A separable force with a repulsive part

(a) An s wave u(r), with u(0) = 0, has the energy ∫u′² − g(∫Au)² + h(∫Bu)², where A = e^(−r), B = e^(−2r), g = 36 and h = 24. Enclose its lowest energy E₀.
(b) As in (a), with h = 200.

Bounds are rounded outwards (lower ones down, upper ones up), and the test's values are rounded towards 1. Gaps and percentages come from the rounded numbers as printed.

(a) Dropping both positive terms, E₀ ≥ −g∫A² = −36(1/2) = −18. To keep the kinetic energy, let [·, ·] be the form of the inverse of κ² − d²/dr², so that [e^(−ar), e^(−br)] = 1/((a + b)(a + κ)(b + κ)). By Cauchy–Schwarz, E₀ ≥ −κ² exactly when g([A, A] − [A, B]²/(1/h + [B, B])) ≤ 1.

Without the repulsion, κ = 7/2 passes, as g[A, A] = 36(2/81) = 8/9 ≤ 1. So E₀ ≥ −49/4.

At κ = 3, [A, A] = 1/32, [A, B] = 1/60 and [B, B] = 1/100. The test gives 36(1/32 − (1/60)²/(31/600)) ≤ 0.932, so E₀ ≥ −9.

At κ = 8/3, [A, A] = 9/242, [A, B] = 3/154 and [B, B] = 9/784. The test gives 36(9/242 − (3/154)²/(125/2352)) ≥ 1.081, so E₀ < −64/9.

So −9.00 ≤ E₀ ≤ −7.11, a gap of 23% of the binding energy. Numerically (uncertified) E₀ ≈ −8.059. On the same scale the lower bounds −18.00, −12.25 and −9.00 miss it by 123%, 52% and 12%, and the upper by 12%.

(b) Dropping both positive terms, E₀ ≥ −g∫A² = −36(1/2) = −18.

Without the repulsion, κ = 7/2 passes, as g[A, A] = 36(2/81) = 8/9 ≤ 1. So E₀ ≥ −49/4.

At κ = 5/4, [A, A] = 8/81, [A, B] = 16/351 and [B, B] = 4/169. The test gives 36(8/81 − (16/351)²/(969/33800)) ≤ 0.947, so E₀ ≥ −25/16.

At κ = 9/8, [A, A] = 32/289, [A, B] = 64/1275 and [B, B] = 16/625. The test gives 36(32/289 − (64/1275)²/(153/5000)) ≥ 1.021, so E₀ < −81/64.

So −1.563 ≤ E₀ ≤ −1.265, a gap of 22% of the binding energy. Numerically (uncertified) E₀ ≈ −1.3439. On the same scale the lower bounds −18.000, −12.250 and −1.563 miss it by 1239%, 812% and 16%, and the upper by 5.9%.